A stack of two layers of electrons

Fermions with the Coulomb interaction fill parallel planes, each with density 1/(πr_s²) and a neutralizing background in that plane, with no tunnelling. In Hartree units, we bound the ground-state energy per particle, ε, for d = 4, 15 and 20.

Layer | Height z | Charge | r_s | Flavours | Principal masses
1 | 0 | −1 | 15 | 2 | 2
2 | d | −1 | 6 | 2 | 2, 8

Bounds on ε are rounded outwards (lower ones down, upper ones up). Gaps and the trial's gain come from the printed numbers.

A layer with ν flavours has kinetic energy at least t = 1/(ν m r_s²), and its Fermi sea has the exchange energy −8/(3π√ν r_s), with m the masses' geometric mean and exchange reduced by the ellipse. From above, each layer is independently a sea, a polarized sea or a crystal (a polarized determinant of Gaussians on a triangular lattice). Let x be its share of the particles.

Layer | Share x | t | Exchange | Best state | Kinetic | Potential
1 | 4/29 | 0.00111 | −0.0400 | crystal | 0.00615 | −0.0685
2 | 25/29 | 0.00347 | −0.0971 | crystal | 0.0205 | −0.1688
So Σxt = 0.0031 and ε ≤ −0.136.

From below (Onsager, Lieb–Narnhofer), smear each charge of layer i, and its background, over a ball of radius Rᵢ, and let zᵢⱼ be the layers' distances. By Newton's theorem that can only lower repulsion. The smeared energy is positive, once the self-energies 3x/(5R) are added. A sheet's potential is −2πn|z|, so unsmearing the backgrounds costs xᵢ⟨|zᵢⱼ + h − h′| − zᵢⱼ⟩/r_s,j² for each ordered pair of layers, h and h′ being heights in their balls. Within a layer that's 18xR/(35r_s²). For hollow shells 3/5 and 18/35 become 1/2 and 2/3.

d = 4 | 1 | 2
R | 7 | 6.2
R/r_s | 0.47 | 1.0
self-energy | 0.0118 | 0.0834
own background | 0.0022 | 0.0764
The overlap 1–2 (7 + 6.2 > 4) costs 0.0058. So ε ≥ 0.0031 − 0.0952 − 0.0786 − 0.0058, which certifies −0.177.

d = 15 | 1 | 2
R | 14 | 6.5
R/r_s | 0.93 | 1.1
self-energy | 0.0059 | 0.0796
own background | 0.0044 | 0.0800
The overlap 1–2 (14 + 6.5 > 15) costs 0.0001. So ε ≥ 0.0031 − 0.0855 − 0.0844 − 0.0001, which certifies −0.167.

d = 20 | 1 | 2
R | 16.1 | 6.5
R/r_s | 1.1 | 1.1
self-energy | 0.0051 | 0.0796
own background | 0.0051 | 0.0800
The overlap 1–2 costs less than 0.0001. So ε ≥ 0.0031 − 0.0847 − 0.0851 − 0.0001, which certifies −0.167.

ε ≥ | d = 4 | d = 15 | d = 20
equal shells | −0.185 (R = 5) | −0.178 (R = 5.5) | −0.178 (R = 5.5)
unequal shells | −0.185 | −0.174 | −0.174
unequal balls | −0.177 | −0.167 | −0.167
best gap/0.139, the trial's gain over Σxt | 29% | 22% | 22%